The low levels of LiH₁₂¹⁴⁺ as a centred hexagonal prism

Nucleus 1 (charge 3) is at (0,0,0); nuclei 2–7 (charge 1) are at height z = 0.8, 0.8 from the z axis, at azimuths 0°, 60°, …, 300°; nuclei 8–13 (charge 1) are at height z = −0.8, 0.8 from the z axis, at azimuths 0°, 60°, …, 300°. They are held fixed. An electron in ℝ³, at distances r₁, …, r₁₃ from them, has H = −½Δ − 3/r₁ − 1/r₂ − … − 1/r₁₃ in atomic units. Which levels lie below −8.405, and in what order?

Bounds are rounded outwards (lower ones down, upper ones up). Gaps come from the printed bounds, as does the estimate's percentage error, which is rounded down.

The point group D₆h makes the sites within {2–13} equivalent. Its 12 symmetry sectors are named here by a function that belongs to each, about the centroid, (s) being the invariant one and φ the azimuth; (x,y), (xy), (xz) and (xyz) are 2-fold. The second level of (s) is called 2(s). One s orbital on each of the 13 sites spans 2×(s), (x,y), (z), (xy), (xz), (xyz), (cos 3φ) and (z cos 3φ), and the 39 p orbitals span 2×(s), 4×(x,y), 3×(z), 3×(xy), 3×(xz), 3×(xyz), 2×(cos 3φ), (sin 3φ), 2×(z cos 3φ), (z sin 3φ), (sin 6φ) and (z sin 6φ).

Charge 3 alone has shells at −9/2, −9/8 and −1/2, and the others add −10.6 at its site. First-order perturbation theory within each shell is uncertified, and its states needn't resemble the true ones. Matched to each sector's levels by rank, it puts 1(s) near −15.05, 1(z) near −9.277, 1(x,y) near −8.657, 2(s) near −7.703 and 1(xz) near −4.538.

By Birman–Schwinger, the levels below −(4.1)²/2 are as many as the eigenvalues above 4.1 of Σ ZᵢPᵢₙ/n, where Zᵢ is site i's charge and Pᵢₙ projects on its shell n of Sturmians (hydrogen orbitals with exponent 4.1) in the inner product of −½Δ + 8.405. Past shell N, replacing 1/n by 0 can only lower that count, and by 1/(N+1) only raise it. The larger count is finite once 15/(N+1) < 4.1, from N = 3 on. Interval arithmetic gives these numbers of levels in each sector, and of states in all:
N | (s) | (x,y) | (z) | (xz) | others | states | time
2 | ≥0 | ≥0 | ≥0 | ≥0 | ≥0 | ≥0 | 20 ms
3 | 1–5 | 0–3 | 0–3 | 0–2 | 0–7 | 1–28 | 0.1 s
4 | 1–3 | 1 | 1 | 0–1 | 0–1 | 4–10 | 0.1 s
6 | 2 | 1 | 1 | 1 | 0 | 7 | 0.2 s
So exactly 7 states, not counting spin, lie below −8.405.

Moving the exponent from 4.1 until a count changes encloses each level E.
level | N=4 (0.2 s) | N=8 (0.3 s) | N=13 (3.9 s) | functions | last gap/(−E)
1(s) | [−16.1, −12.8] | [−15.20, −14.95] | [−15.120, −15.059] | 521 | 0.4%
2(s) | [−11.5, −6.7] | [−10.20, −9.97] | [−10.130, −10.073] | 521 | 0.6%
1(x,y) | [−11.0, −8.4] | [−10.563, −10.528] | [−10.5549, −10.5489] | 895 | 0.06%
1(z) | [−11.8, −8.8] | [−11.341, −11.308] | [−11.3321, −11.3254] | 509 | 0.06%
1(xz) | [−9.81, −5.91] | [−8.988, −8.901] | [−8.971, −8.958] | 881 | 0.1%
Of 9 pairs of levels in different sectors, these columns order 3, 9 and 9. N = 13 proves 1(s) < 1(z) < 1(x,y) < 2(s) < 1(xz).

The first excitation, to 1(z), costs between 3.72 and 3.80. Among the pairs of levels in different sectors that the first-order estimate orders, these bounds confirm 9 and reverse none. The estimate −4.538 for 1(xz) is at least 49% too high.

With all lengths times 2, N = 13 gives 1(s) in [−9.94, −9.63], 1(z) in [−6.6127, −6.6034], 1(x,y) in [−6.320, −6.309], 2(s) in [−6.465, −6.378] and 1(xz) in [−5.719, −5.700]. So on the way 1(x,y) crosses 2(s).